6 + 2 unequal charges on the sphere S³ with the Coulomb repulsion 1/r

8 classical particles lie on the unit sphere in ℝ⁴: 6 of kind A with charge q = 1 and 2 of kind B with charge q = 2. A pair at chord distance r has the energy qq′ times 1/r. Enclose the lowest total energy E₀.

Bounds are rounded outwards (lower ones down, upper ones up). Unless stated otherwise, gaps come from the printed bounds, and shares of the gap are rounded so that they add up.

With t = x·y = 1 − r²/2, two unit charges have f(t) = 1/(2 − 2t)^(1/2). The zonal polynomials of S³ are P₁ = t, P₂ = (4t² − 1)/3, P₃ = 2t³ − t, P₄ = (16t⁴ − 12t² + 1)/5, … By the addition theorem, Σ_ij z_i z_j P_k(t_ij) ≥ 0 for any weights z.

First take z = q. Then any h = Σ c_k P_k ≤ f with c₁, c₂, … ≥ 0 gives E₀ ≥ [100c₀ − 14h(1)]/2, as Σq = 10 and Σq² = 14. That is the Delsarte–Yudin problem for M = 50/7 ≈ 7.143 equal particles. If their low multipoles vanished, a particle's partners would have Σ t^j = M⟨t^j⟩ − 1, with the uniform average ⟨t^j⟩, that is −1, 0.7857, −1, … The best h of degree m touches f at the nodes t of their Gauss or Radau rule, with weights w, and proves 7 Σ w f. The table uses the unrounded t and w.
m | t (w) | f(t) | lower bound
1 | −0.163 (6.14) | 0.6557 | 28.196
2 | −1 (0.78), −1/24 (5.37) | 0.5000, 0.6928 | 28.743

A single h touches f at the same t for all pairs, whatever their charges. Instead give pairs of the kinds a and b their own h_ab = c_ab + Σ G_k[a, b] P_k ≤ f. If the matrices G_k are positive semidefinite, each multipole term T_k = ½ Σ_ij q_i q_j G_k[a_i, a_j] P_k(t_ij) is nonnegative, and E is a constant plus Σ_pairs qq′(f − h_ab) + Σ T_k. A certificate of degree 2, checked in interval arithmetic, is
h_AA = 0.74979 + 0.3845 P₁ + 0.1347 P₂
h_AB = 0.73749 + 0.3317 P₁ + 0.0942 P₂
h_BB = 0.71995 + 0.2862 P₁ + 0.0659 P₂
The G_k pass an exact positivity test, with determinants 1.9×10⁻⁵, 3.1×10⁻⁶. The constant is qq′c_ab for each pair, less ½q² Σ_k G_k[a, a] for each particle:
E₀ ≥ 15 × 0.74979 + 24 × 0.73749 + 4 × 0.71995 − 3 × 0.5192 − 4 × 0.3521 = 28.86041.

Semidefinite programs give the best certificates. The middle columns are the dual optimum's nearest shell with at least 0.05 partners, as t (partners), and are uncertified.
degree | A around A | A around B | B around B | lower bound | seconds
1 | −0.07 (5) | −0.191 (6) | −0.326 (1) | 28.259 | 0.07
2 | 0.118 (4.15) | −0.099 (5.44) | −0.36 (1) | 28.8631 | 0.1
3 | 0.113 (4.12) | −0.08 (5.23) | −0.295 (1) | 28.8914 | 0.2
6 | 0.113 (4.12) | −0.08 (5.23) | −0.295 (1) | 28.8914 | 0.3
12 | 0.113 (4.12) | −0.08 (5.23) | −0.295 (1) | 28.8914 | 0.4

The best of 800 numerical descents has its nearest pairs in these ranges (up to four in a row).
pairs | t (partners) | energy of all such pairs
A around A | 0.23 (0.33), 0.1 (2.67), 0.02 (1.33), −0.97 (0.67) | 10.64267
A around B | −0.004 (1), −0.08 (4), −0.97 (1) | 15.71092
B around B | −0.22 (1) | 2.55823
So 28.8914 ≤ E₀ ≤ 28.9119. Relative to the correlation energy (the 7.588 saved over random positions), the gap is 2.2% with a single h of degree 2, and with matrices 8.6% at degree 1, 0.64% at 2, 0.27% at 3, 0.27% at 6 and 0.27% at 12.

From unrounded values, the last gap comes from T₂ (37%), f − h on AB pairs (28%), f − h on AA pairs (21%), T₃ (7%) and other terms, each no larger (7% in all). In the degree-12 certificate, the top eigenvectors of G₁, G₂, …, times the charges, weight a B 1.69, 1.18, 0.29 times as much as an A, against the charge ratio 2.